An off-centre donor in a flat parabolic dot

The confinement has ω_x = 4 and ω_y = 4. In effective atomic units and without spin, H = ½p² + 8(x − 3)² + 8y² − 1/r. Enclose E, the lowest level with even parity under y → −y, in the 2D continuum.

Bounds, including intermediate ones, are rounded outwards (lower ones down, upper ones up). Gaps and percentages come from the printed numbers.

Expanded, H = H₀ − 1/r with H₀ = ½p² + 8r² − 48x + 72. Its normal modes have Ω = 4 along x; Ω = 4 along y. So its spectrum in the sector starts at E₀ = 4.

Dropping the harmonic terms leaves the Coulomb level n = 1/2, so E ≥ −2. Giving 0.36p² to the attraction puts its level n = 1/2 at −2/0.72. Then H₀ − 0.36p² starts at 4·√0.28 ≥ 2.1166. Together, E ≥ −0.6612. From above, the trial function e^(−λr) with n, abs(m) = 1/2, 0 has ⟨H⟩ = 0.5λ² − 2λ + 72 + 12/λ², and λ = 2.9 gives E ≤ 71.8319.

To prove E ≥ ε, show that H − ε has no negative eigenvalue. For a share t of the kinetic energy, write H − ε = [t(p² + λ²)/2 − 1/r] + W. The bracket is diagonal in the Sturmians, which are Coulomb functions with the common exponent λ and ⟨1/r⟩ = 1. Its entries are tλn − 1, with n = radial nodes + |m| + ½, so only the first few are negative. If W ≥ 0, then W ≥ WP(PWP)⁻¹PW for any projector P (Aronszajn), and with P on a few Sturmians that leaves a finite matrix. For one function φ, with w = ⟨s, Wφ⟩ on each Sturmian s, the determinant changes sign, so that one negative eigenvalue is lifted, if ⟨φ, Wφ⟩ + Σw²/(tλn − 1) < 0. Sturmians left out of a table have w = 0.

Take t = 0.43, λ = 2.5 and ε = 1.6. Then H₀ − 0.215p² starts at 4·√0.57 ≥ 3.0199. That is at least ε + tλ²/2 = 2.94375, so W ≥ 0. For the single Sturmian φ with n, abs(m) = 1/2, 0,
  Wφ = [0.7125/r + 67.275 + 8r² − 48x]φ.
The table has each operator's element between s and φ at λ = 1. By scaling, w is their sum with the weights 67.275/2.5 = 26.91, 8/2.5³ = 0.512 and −48/2.5² = −7.68, plus 0.7125 for s = φ.
s (n, abs(m)) | overlap | r² | x | w | tλn − 1 | w²/(tλn − 1)
1/2, 0 | 1/2 | 3/4 | 0 | 14.55 | −0.4625 | −457.7
3/2, 0 | −1/2 | −9/4 | 0 | −14.61 | 0.6125 | 348.5
3/2, 1 | 0 | 0 | 3/4 | −5.760 | 0.6125 | 54.17
5/2, 0 | 0 | 9/4 | 0 | 1.152 | 1.6875 | 0.7864
5/2, 1 | 0 | 0 | −√3/4 | 3.326 | 1.6875 | 6.555
7/2, 0 | 0 | −3/4 | 0 | −0.3840 | 2.7625 | 0.053
The last column and ⟨φ, Wφ⟩ = 14.55 add up to −33 < 0. That lifts the bracket's only negative entry, so E ≥ 1.6.

Now P takes all Sturmians with n ≤ N. The upper bound is Rayleigh–Ritz's in the same shells, with its own λ, and both are checked in interval arithmetic.
N | functions | λ | t | lower | upper | gap/binding | seconds, given λ
1/2 | 1 | 2.6 | 0.41 | 1.6 | 72 | 210 | 0.01
3/2 | 3 | 3 | 0.22 | 2.5 | 43 | 120 | 0.01
5/2 | 6 | 4 | 0.095 | 3.0 | 25 | 65 | 0.01
9/2 | 15 | 4 | 0.055 | 3.44 | 12.0 | 25 | 0.01
13/2 | 28 | 4 | 0.0382 | 3.61 | 7.3 | 11 | 0.02
19/2 | 55 | 4 | 0.0346 | 3.65 | 4.8 | 3.4 | 0.03
27/2 | 105 | 5 | 0.02324 | 3.662 | 3.82 | 0.47 | 0.07
39/2 | 210 | 6 | 0.0168 | 3.66371 | 3.6668 | 0.0092 | 0.2
55/2 | 406 | 10 | 0.006464 | 3.663851 | 3.6638667 | 4.7e-5 | 1
71/2 | 666 | 10 | 0.006463 | 3.66386166 | 3.66386229 | 1.9e-6 | 3
The binding energy obeys 0.33613771 ≤ E₀ − E ≤ 0.33613834, and relative gaps use its lower end. The earlier lower bounds fall short of the best upper one by 1680% (free atom), 1290% (shared kinetic energy) and 614% (one-function projection). For a host like InAs (mass 0.023, permittivity 15) the energy unit is 2.78 meV, so this level lies about 0.934 meV below E₀.

Keeping only the lowest angular momenta, at N = 39/2 and the same λ, with t searched afresh:
max abs(m) | its weight in ψ at N = 71/2 (uncertified) | lower | upper
0 | 0.0949 | 1.5 | 72
1 | 0.1844 | 2.6 | 38
2 | 0.1692 | 3.0 | 20
3 | 0.1467 | 3.23 | 12.4
4 | 0.1201 | 3.37 | 8.8

The best Ritz function's moments (uncertified), with the first trial's in brackets, are ⟨1/r⟩ ≈ 0.337 (5.80), ⟨x²⟩ ≈ 9.08 (0.0892), ⟨y²⟩ ≈ 0.125 (0.0892) and ⟨x⟩ ≈ 2.99 (0).

Other levels, bounded the same way:
sector | level | lower | upper | level − E ≥ | ≤
odd in y | 1 | 7.66845 | 7.66864 | 4.00458 | 4.00478

The sector's lowest level of H + gx is concave in g, and its slope is the mean ⟨x⟩. So the chords between lower bounds at ±g and E ≤ 3.66386229 enclose that mean.
g | lower at g | lower at −g | mean ≥ | ≤
10 | 30.44792373 | −29.40255000 | 2.67 | 3.31
1 | 6.62532232 | 0.63959413 | 2.961 | 3.025
0.1 | 3.96283437 | 3.36426088 | 2.9897 | 2.9961